Certified correlations of the spin-(½, 1, ½) Heisenberg bond-alternating diamond chain

Each cell n ∈ ℤ has spins aₙ, bₙ and cₙ of lengths ½, 1 and ½ (ħ = 1), and

H = Σₙ [aₙ·bₙ + aₙ·cₙ + 0.5 (bₙ·aₙ₊₁ + cₙ·aₙ₊₁) + 2 bₙ·cₙ].

Bound the mean of O = aₙ·bₙ, averaged over n, in every ground state, and then other correlations.

Bounds, including those on probabilities, are rounded outwards (lower ones down, upper ones up). Widths and probabilities come from the printed bounds.

The spectrum of O runs from −1 to 0.5. A matrix-product state of bond dimension χ = 32 has energy at most U = −2.7769 per cell. A ground state of H is a trial state for H + tΣₙO, so if that operator's energy is at least L(t), then t⟨O⟩ ≥ L(t) − U.

For t = 2, that operator is the sum of the translates of

K = 3 a₁·b₁ + a₁·c₁ + 0.5 b₁·a₂ + 0.5 c₁·a₂ + 2 b₁·c₁.

For total spin ½, with a₁ + b₁ and a₁ + b₁ + c₁ of lengths (½, 0), (½, 1) or (3/2, 1), the matrix is [[−19/4, −√3/24, √6/12], [−√3/24, −3, √2/4], [√6/12, √2/4, −7/8]]. The sectors of K begin at −4.7655 for total spin ½, −2.287 for 3/2 and 3.125 for 5/2. So ⟨O⟩ ≥ (−4.766 + 2.7769)/2 ≥ −0.995.

For t = −0.25, take

K = 0.75 a₁·b₁ + a₁·c₁ + 0.5 b₁·a₂ + 0.5 c₁·a₂ + 2 b₁·c₁.

For total spin ½, with a₁ + b₁ and a₁ + b₁ + c₁ of lengths (½, 0), (½, 1) or (3/2, 1), the matrix is [[−5/2, −√3/24, √6/12], [−√3/24, −3/4, √2/4], [√6/12, √2/4, −2]]. The sectors of K begin at −(13 + 2√15)/8 ≈ −2.5932 for total spin ½, −1.715 for 3/2 and 2 for 5/2. So ⟨O⟩ ≤ (−2.594 + 2.7769)/(−0.25) ≤ −0.731.

Averaged over translations, any state's density matrix on the consecutive sites a₁, b₁, c₁, a₂, b₂, c₂, a₃, b₃, c₃ (written a₁…c₃) has equal marginals on its first and last six spins. Minimizing the energy over all such matrices, at round values of t picked with hindsight from the optimization below, gives:

t | L(t) | ⟨O⟩
−0.5 | −2.420 | ≤ −0.713
−0.2 | −2.6009 | ≤ −0.880
−0.1 | −2.6894 | ≤ −0.875
0.2 | −2.9736 | ≥ −0.984
0.5 | −3.267 | ≥ −0.981
1 | −3.762 | ≥ −0.986

With t optimized for each side (in places only coarsely), and shown rounded, the interval closes as follows. Each row rests on separate certificates, which are not printed. Widths are fractions of the operator's spectral range.

best cluster tried of each length, by L(0) | L(0) | best t found (lower, upper) | ⟨O⟩ | width | time
a₁…a₂ | −2.809 | 1.8, −0.309 | −0.995 to −0.738 | 17% | 0.1 s
c₁…a₃ | −2.809 | 1.8, −0.294 | −0.994 to −0.738 | 17% | 0.07 s
a₁…c₂ | −2.809 | 1.8, −0.297 | −0.994 to −0.740 | 17% | 0.1 s
a₁…a₃ | −2.7822 | 0.37, −0.156 | −0.980 to −0.883 | 6.5% | 0.2 s
c₁…a₄ | −2.7822 | 0.37, −0.156 | −0.980 to −0.883 | 6.5% | 0.3 s
a₁…c₃ | −2.7822 | 0.37, −0.156 | −0.980 to −0.883 | 6.5% | 1 s

Without any U, a₁…c₃ allows −1 to 0.5; with U = −1.37499 (χ = 1), −1 to 0.5; with U = −2.75 (χ = 2), −1 to −0.765; with U = −2.762 (χ = 4), −0.998 to −0.810.

The same method bounds other means. The last two columns, from the density matrix that gives L(0) and from the trial state, are uncertified.

operator | spectral range | proved on a₁…c₃ | width | at L(0) | trial state
aₙ·bₙ | 1.5 | −0.980 to −0.883 | 6.5% | −0.941 | −0.958
aₙ·cₙ | 1 | 0.217 to 0.247 | 3.0% | 0.235 | 0.240
bₙ·aₙ₊₁ | 1.5 | −0.309 to −0.108 | 13% | −0.204 | −0.155
cₙ·aₙ₊₁ | 1 | 0.011 to 0.089 | 7.8% | 0.051 | 0.039
bₙ·cₙ | 1.5 | −1 to −0.9965 | 0.23% | −1.0000 | −1.0000
cₙ·bₙ₊₁ | 1.5 | −0.115 to 0.007 | 8.1% | −0.053 | −0.043
aₙ·aₙ₊₁ | 1 | 0.073 to 0.161 | 8.8% | 0.119 | 0.097
bₙ·bₙ₊₁ | 3 | 0.102 to 0.319 | 7.2% | 0.212 | 0.173
cₙ·cₙ₊₁ | 1 | −0.017 to 0.043 | 6.0% | 0.013 | 0.011

These averages over n have consequences, such as the following. The spins aₙ and bₙ are entangled for at least some n, as −0.883 < −0.5, the limit for separable states. The term aₙ·cₙ has a positive mean energy, at least 0.217. The spins bₙ and aₙ₊₁ add up to ½ with mean probability 40.5 to 54.0%. The term 0.5 cₙ·aₙ₊₁ has a positive mean energy, at least 0.0055. The signs of ⟨cₙ·bₙ₊₁⟩ and ⟨cₙ·cₙ₊₁⟩ stay open.